Band bottom of an orthorhombic array of quantum dots with space group Pccn

A particle in the infinite continuum has H = −∇²/(4π²) + V. The cell is spanned by perpendicular vectors of lengths 1, 1.25 and 1.5. With centres in fractional coordinates, V = −8 in cubes of side 0.38 (parallel to the axes) centred at (1/8, 0.05, 0.15), (1/8, 0.45, 0.65), (3/8, 0.05, 0.65), (3/8, 0.45, 0.15), (5/8, 0.55, 0.85), (5/8, 0.95, 0.35), (7/8, 0.55, 0.35) and (7/8, 0.95, 0.85); and V = 0 elsewhere. Bound its least energy E₀.

Bounds are rounded outwards (lower ones down, upper ones up), and each term in a sum's upper bound is rounded up. Percentage widths come from the printed numbers.

The cubes fill f = 8×0.38³/1.875 ≈ 0.23412 of the cell. So ⟨V⟩ ≈ −1.873, its variance is σ² ≈ 11.476, and −8 ≤ E₀ ≤ −1.87. Wave vectors are listed in the reciprocal basis, so exp(2πi G·r) is periodic for integers G = (h, j, l), and |G|² = h² + 0.64j² + (4/9)l². The ground state is periodic, and every wave but the constant has kinetic energy t = |G|² ≥ 4/9. Temple's bound fails, since 4/9 − 8 doesn't exceed ⟨V⟩. Capping all those t at 4/9 lowers H to 4/9 + V minus 4/9 times the projector on the constant. So E is a lower bound if 4/9 + V − E is positive, with harmonic mean at least 4/9. At E = −7.67 that mean is 1/(0.23412/(4/9 − 0.33) + 0.76588/(4/9 + 7.67)) ≈ 0.467.

The Fourier coefficients are V(G) = V f F S, where F is the product of sin x/x at x = π × side × each Cartesian component of G, and S is the mean of exp(−2πi G·r) over the centres. Let w sum |V(G)|² over a set of equivalent G, so that by Parseval the w total σ². Among the first shells, it vanishes for (0, 0, 1), (0, 1, 0), (1, 0, 0), (0, 1, 1) and (1, 0, 1). Off the constant, H ≥ t − 8, so by the Schur complement any E below −68/9 with Σ w/(t − 8 − E) ≤ ⟨V⟩ − E is a lower bound. Try E = −7.67, with F and w calculated from unrounded values:

G | count | t | F | S | w | w/(t − 0.33) ≤
(1, 1, 0) | 4 | 1.64 | 0.666 | −0.219 | 0.297 | 0.227
(0, 0, 2) | 2 | 16/9 | 0.628 | −0.309 | 0.264 | 0.183
(1, 1, 1) | 8 | 469/225 | 0.598 | 0.395 | 1.566 | 0.893

The remaining 9.349, or 81% of σ², has t ≥ 544/225 and adds at most 4.478. The total, 5.781, is under ⟨V⟩ − E ≥ 5.797, so E₀ ≥ −7.67, the same as −7.67.

Now keep all waves below t = Λ, and write [g] for a function's matrix in them. Schur's bound subtracts ([V²] − [V]²)/(Λ − 8 − E) from [V]. Capping the kinetic energy at Λ replaces [V] by [1/(Λ + V − E)]⁻¹ − Λ + E, since a positive g is at least [1/g]⁻¹. Either way, E is a lower bound if t plus that matrix has no eigenvalue below E.

waves | Λ | Ritz (upper) | Schur | capped | width/(⟨V⟩ − E₀) | time
1 | 4/9 | −1.87 | −9.14 | −7.67 | 181% | 4 ms
15 | 1.64 | −2.59 | −8.86 | −6.82 | 132% | 6 ms
51 | 3.56 | −3.74 | −7.92 | −5.98 | 70% | 11 ms
151 | 7.20 | −4.84 | −6.05 | −5.44 | 19% | 35 ms
405 | 13.8 | −5.00 | −5.34 | −5.24 | 7.5% | 0.3 s
961 | 25.3 | −5.071 | −5.173 | −5.154 | 2.6% | 2.5 s

So −5.154 ≤ E₀ ≤ −5.071. The table's percentages take ⟨V⟩ − E₀ as 3.198. From 151 waves on, the width falls about as Λ^−1.6. The Ritz state has kinetic energy 1.9, and 87% of its weight in the cubes, which fill 23%.

Second-order perturbation theory has Σw/t ≈ 0.181 + 0.149 + 0.751, plus at most 3.867. Its energy, in [−6.83, −2.95], isn't placed on either side of E₀ by these bounds.

At other strengths:

V scaled by | ⟨V⟩ | capped, one wave | E₀ from 405 waves
−1 | 1.87 | 0.09 | [0.658, 0.732]
0.25 | −0.47 | −1.68 | [−0.701, −0.677]
1 | −1.87 | −7.67 | [−5.24, −5.00]
4 | −7.49 | −31.67 | [−28.51, −27.72]